Is there a gap in a qutrit chain with the moves 01 ↔ 11, 02 ↔ 12 and 10 ↔ 22?

Each site of an infinite chain has the states |0⟩, |1⟩, |2⟩, and H = Σhᵢ, where hᵢ acts on 2 consecutive sites as P₁ + P₂ + P₃ + P₄, with orthogonal projectors on
P₁: |01⟩ − 2|11⟩
P₂: 3|02⟩ − |12⟩
P₃: |10⟩ − 2|22⟩
P₄: |21⟩
Bound Δ, the infimum of the positive spectrum over all finite defects and domain walls between zero-energy states.

All bounds are rounded outwards (lower ones down, upper ones up). The percentage width comes from the printed bounds, as does the percentage after “at least”, which is rounded down.

Up to period 3, the repeating pattern on which no term acts is 0.

Upper bounds. H maps a finite defect in such patterns only to other shapes and positions of it, and any positive level among these is at least Δ. A search of hundreds of defects for low levels gave this example:
- …000 1011012 000… reaches more than 1000 shapes. Keeping 3, 10, 40, 200, 1000 of them, always adding the narrowest neighbour (widths up to 7, 7, 7, 7, 8), and minimizing ⟨H²⟩/⟨H⟩, which ignores zero modes, gives Δ ≤ 2.15, 0.772, 0.0391, 0.0160, 0.01454.

On 3 sites, h₁+h₂ splits the strings on which it acts into connected classes:
001 011 101 111 221: [[1,−2,0,0,0], [−2,5,0,−2,0], [0,0,2,−2,−2], [0,−2,−2,8,0], [0,0,−2,0,9]]/5, characteristic polynomial (x − 1)(625x⁴ − 2500x³ + 2725x² − 450x + 4), eigenvalues 0.00942, 0.188, 1, 1.81, …
002 012 102 112 210 222: [[9,−3,0,0,0,0], [−3,3,0,−4,0,0], [0,0,11,−3,0,−4], [0,−4,−3,9,0,0], [0,0,0,0,12,−4], [0,0,−4,0,−4,16]]/10, eigenvalues 0.00164, 0.658, 0.921, 1.08, …
010 022 110 122: [[4,−4,−4,0], [−4,17,0,−3], [−4,0,10,−4], [0,−3,−4,9]]/10, characteristic polynomial 25x⁴ − 100x³ + 125x² − 50x + 2, eigenvalues 0.0449, 0.704, 1.30, 1.96
020 120 (and 1 more with this spectrum): [[9,−3], [−3,1]]/10, eigenvalues 0, 1
021 121: [[19,−3], [−3,11]]/10, eigenvalues 1, 2
201 211: [[1,−2], [−2,9]]/5, characteristic polynomial 5x² − 10x + 1, eigenvalues (5 − 2√5)/5, (5 + 2√5)/5
202 212: [[9,−3], [−3,11]]/10, characteristic polynomial 10x² − 20x + 9, eigenvalues (10 − √10)/10, (10 + √10)/10

Lower bounds. Let εₘ be the least nonzero level of m consecutive terms with open ends. Terms more than 1 apart commute, so their products are ≥ 0, and ‖h‖ ≤ 1. Squaring the block and adding its translates, as Knabe did, then gives Δ ≥ (mεₘ − 1)/(m − 1), which no length below makes positive. More flexibly, a semidefinite program makes Σᵢⱼhᵢhⱼ/(m − |i − j|) − γΣhᵢ/m + Y⊗1 − 1⊗Y ≥ 0 on the block, where Y acts on the excited states of m − 1 terms, within each class of strings that they connect. Over all translates Y cancels and only distant products are missing, so H² ≥ γH and Δ ≥ γ.
m | largest matrix | εₘ ≥ | in the class of | unknowns in Y | γ | seconds
2 | 6 | 0.00164 | 002 | 4 | fails (≈ −0.98) | 0.03
3 | 14 | 0.00164 | 0020 | 57 | fails (≈ −0.041) | 0.05
4 | 42 | 0.00164 | 00200 | 402 | 0.0120 | 0.3
5 | 106 | 0.00164 | 002000 | 2997 | 0.01429 | 9
6 | 318 | 0.00164 | 0020000 | – | not run | 0.3

What mattered at m = 4. Each version of that inequality is limited by a worst block state (uncertified), whose products at distance 0, 1, … add up to about the best γ, in units of its energy. With Y = 0 it has 50, 50, ≈0, ≈0% of its energy on successive terms, whereas Y forces equal shares.
version | % of its energy in the leading parts of h | products by distance | γ
Y = 0 | P₃: 82, P₂: 9, P₄: 8, P₁: 1 | 1.000, −1.331, ≈0, ≈0 | none
no products beyond distance 1 | P₁: 67, P₄: 25, P₃: 5, P₂: 3 | 1.000, −1.253 | none
full | P₁: 63, P₃: 24, P₄: 7, P₂: 6 | 1.0000, −1.1404, 0.1480, 0.0044 | 0.0120

So 0.01429 ≤ Δ ≤ 0.01454, a width of 1.7% of the upper bound. The level ε₆ ≤ 0.00165, with 50, 50, ≈0, ≈0, ≈0, ≈0% of its energy on successive terms, lies at least 88% below Δ: the ends put it inside the bulk gap.